Ground state of 6 logarithmic charges on the half-line x > −3 beside 2 fixed charges

6 classical unit charges move on the half-line x > −3, with the pair energy −ln|x − x′|. Each also has the energy U(x) = (1/2)x − (1/2) ln|x + 3| − 3 ln|x|, from a uniform field, a charge 1/2 fixed at −3 and a charge 3 fixed at 0. Find the lowest energy E₀, and how many charges lie on each side of 0.

Bounds, including the cost of any other n, are rounded outwards (lower ones down, upper ones up). Gaps come from the printed bounds.

With the order fixed, and the number n of charges left of 0, every term is convex, so the energy lies above its tangent plane and a stationary point is that sector's minimum. Following Stieltjes, let y = Π(x − x_i). The force on x_i from the other mobile charges is y″/(2y′), and must equal U′ = 1/2 − (1/2)/(x + 3) − 3/x. So (x² + 3x)y″ + (−x² + 4x + 18)y′ vanishes at all 6 zeros of y, and is a multiple of y. The leading power fixes the factor as −6x + λ, with λ still free.

Moving −6xy to the left leaves a tridiagonal eigenvalue problem for λ:
1 ↦ 6x
x ↦ 5x² + 4x + 18
x² ↦ 4x³ + 10x² + 42x
x³ ↦ 3x⁴ + 18x³ + 72x²
x⁴ ↦ 2x⁵ + 28x⁴ + 108x³
x⁵ ↦ x⁶ + 40x⁵ + 150x⁴
x⁶ ↦ 54x⁶ + 198x⁵
The leading minors of λ minus this matrix, by the three-term recursion, are
λ
λ² − 4λ − 108
λ³ − 14λ² − 278λ + 1080
λ⁴ − 32λ³ − 314λ² + 7236λ + 11664
λ⁵ − 60λ⁴ + 258λ³ + 20564λ² − 100872λ − 676512
λ⁶ − 100λ⁵ + 2358λ⁴ + 19844λ³ − 829232λ² + 1187568λ + 23561280
λ⁷ − 154λ⁶ + 7560λ⁵ − 95608λ⁴ − 1951892λ³ + 41894424λ² − 20594736λ − 1138359744

The last has 7 real roots. Each gives a y with a different n, as isolating its zeros in interval arithmetic shows, so every sector is covered. Σx and E use the unrounded zeros.
λ | Σx | zeros | n | E, at least
−16.354 | 70.354 | 2.48, 4.924, 8.097, 12.192, 17.559, 25.1 | 0 | −44.1550
−4.657 | 58.657 | −2.752, 3.572, 6.798, 10.912, 16.29, 23.837 | 1 | −48.5814
7.085 | 46.915 | −2.853, −2.207, 5.2, 9.442, 14.876, 22.457 | 2 | −49.089335
19.569 | 34.431 | −2.897, −2.461, −1.687, 7.507, 13.147, 20.822 | 3 | −45.9422
33.376 | 20.624 | −2.923, −2.597, −2.035, −1.279, 10.74, 18.717 | 4 | −39.0714
48.844 | 5.156 | −2.939, −2.685, −2.247, −1.661, −0.983, 15.67 | 5 | −28.2202
66.137 | −12.137 | −2.951, −2.746, −2.392, −1.916, −1.359, −0.772 | 6 | −12.9860
Each sector attains its E, so −49.089335 ≤ E₀ ≤ −49.089334, with n = 2. Any other n costs at least 0.50 more. For n = 2, y ≈ x⁶ − 46.91x⁵ + 673.1x⁴ − 2347x³ − 11770x² + 40657x + 103300.

Cluster bounds, for comparison. Averaging over all subsets of m charges, E is 30/(m(m − 1)) times the mean energy of a subset in the weaker field tU, with t = (m − 1)/5. The same equation gives a subset's minimum. The last column is the gap per pair, relative to the unit coupling.
m | t | best positions | minimum | factor | lower bound | gap
2 | 1/5 | −2.733, 15.322 | −4.03410 | 15 | −60.512 | 76%
3 | 2/5 | −2.744, 7.298, 19.287 | −11.07743 | 5 | −55.388 | 42%
4 | 3/5 | −2.749, 5.112, 11.562, 21.443 | −20.90277 | 5/2 | −52.257 | 21%
5 | 4/5 | −2.751, 4.128, 8.449, 14.325, 22.84 | −33.41862 | 3/2 | −50.128 | 6.9%